How a potential on H polarizes the rest of GaH₃

GaH₃ is trigonal planar, in the yz plane with one bond along z. It has Ga–H = 1.57 Å. Ĥ is the Coulomb Hamiltonian of 6 electrons (28 more are frozen) in 7 orbitals: 5a₁′² 4e′⁴ of Hartree–Fock (RHF) in cc-pVDZ, and the 4 virtual combinations closest to the STO-3G space. Its rounded integrals define a finite-basis problem, not the continuum one. Energies are in Eh, with totals counted from E(RHF) = −1924.928 Eh. The Fock levels are 5a₁′ −0.599 (57% on Ga), 4e′ −0.427 (60% on H), 3a₂″ 0.131 (100% on Ga), 6a₁′ 0.339 (57% on H) and 5e′ 0.504 (61% on Ga). Percentages are uncertified weights of orbitals on sets of like atoms and, below, of vectors in excitations i → a of the RHF determinant (only the largest are listed).

ψ is the lowest of 152 ¹A₁ states (in C₂v), with energy E₀. Let O_b be the number of valence electrons on atom b, in Löwdin-orthogonalized projections of the valence STO-3G functions. Adding −εO_a to Ĥ, where a is one of the H atoms, changes ⟨O_b⟩ by εR_b to first order. Bound R_b, first when b is one of the H atoms, 2 bonds away. Bounds are rounded outwards. Widths are taken from the printed bounds; other table entries, intermediate steps and diagnostics use unrounded values.

As an exception, the self-response's ratio to the uncoupled one comes from the printed numbers. Its range is rounded outwards.

R_b = 2⟨f|K⁻¹|g⟩, where K = Ĥ − E₀, and f and g are the parts of O_aψ and O_bψ orthogonal to ψ. An untimed diagonalization, then verified, supplies ψ and the gap in K ⪰ Δ for each symmetry in which f has a part:
symmetry | states | lowest state | Δ | f consists of | ‖f‖ | ‖g‖ | ⟨f, g⟩
¹A₁ | 151 | 65% 4e′ → 6a₁′ | 0.496 | 53% 4e′ → 5e′ and 21% 5a₁′ → 6a₁′ | 0.4414 | 0.6294 | −0.0065
¹B₂ | 128 | 65% 4e′ → 6a₁′ | 0.496 | 44% 4e′ → 6a₁′ and 31% 4e′ → 5e′ | 0.4487 | 0 | 0

For any x and y, with residuals r = f − Kx and s = g − Ky, J = ⟨f, y⟩ + ⟨x, s⟩ is off by ⟨r|K⁻¹|s⟩. As ‖2K⁻¹ − 1/Δ‖ ≤ 1/Δ, R_b lies in 2J + (⟨r, s⟩ ± ‖r‖‖s‖)/Δ, summed over symmetries (Barnsley–Robinson). With x = y = 0 this is (−0.006513 ± 0.4414×0.6294)/0.496 ≈ [−0.58, 0.55]. Taking x = f/ω, with f's mean excitation energy ω = 0.680 and 0.653, and y likewise, gives −0.0431 + (−0.003037 ± 0.05385×0.09561)/0.496 ≈ [−0.060, −0.038]. Later rows make J stationary in larger spaces: the span of O_cψ over all atoms c, or excitations of the determinant. Widths are relative to the uncertified R_b = −0.0536.
x and y | dimension | ms | 2J | centre shift | ± | R_b | relative width | R_a
x = y = 0 | 0 | 1 | 0 | −0.013 | 0.56 | [−0.58, 0.55] | 2110% | [0.00, 1.60]
x ∝ f, y ∝ g | 2 | 1 | −0.0431 | −0.0061 | 0.0104 | [−0.060, −0.038] | 41% | [1.188, 1.226]
span of all O_cψ | 3 | 2 | −0.0431 | −0.0067 | 0.0103 | [−0.061, −0.039] | 41% | [1.189, 1.226]
singles | 9 | 2 | −0.049 | −0.006 | 0.104 | [−0.16, 0.05] | 392% | [1.12, 1.43]
up to doubles | 60 | 2 | −0.053 | 0.001 | 0.087 | [−0.14, 0.04] | 336% | [1.14, 1.39]
up to triples | 149 | 2 | −0.05356 | −0.00002 | 0.0028 | [−0.0564, −0.0507] | 11% | [1.2130, 1.2210]
up to quadruples | 239 | 3 | −0.05359 | 0.00008 | 0.00112 | [−0.0547, −0.0523] | 4.5% | [1.2140, 1.2172]
up to quintuples | 272 | 4 | −0.0535697 | 0.0000018 | 0.0000098 | [−0.053578, −0.053558] | 0.037% | [1.214584, 1.214611]

Pooling the symmetries, with one gap and total norms, would make the doubles' interval 1.4 times as wide. The 3 vectors made from the correlated ψ give an interval 8.2 times narrower than the 60 excitations of the determinant.

For all atoms, beside the uncertified sum over uncoupled RHF orbitals:
b | bonds from H | ⟨f, g⟩ | uncoupled | x ∝ f, y ∝ g | span of all O_cψ | up to quintuples | first of all the trial spaces to fix the sign
H | 0 | 0.3961 | 1.111 | [1.188, 1.226] | [1.189, 1.226] | [1.214584, 1.214611] | x ∝ f, y ∝ g
Ga | 1 | −0.3831 | −1.032 | [−1.118, −1.098] | [−1.118, −1.098] | [−1.107481, −1.107442] | x ∝ f, y ∝ g
H (×2) | 2 | −0.0065 | −0.039 | [−0.069, −0.031] | [−0.069, −0.031] | [−0.053581, −0.053554] | x ∝ f, y ∝ g

Alternation of the sign with the number of bonds provably fails at the H 2 bonds away. By the best bounds on R_a, the self-response is 1.09 to 1.10 times the uncoupled one.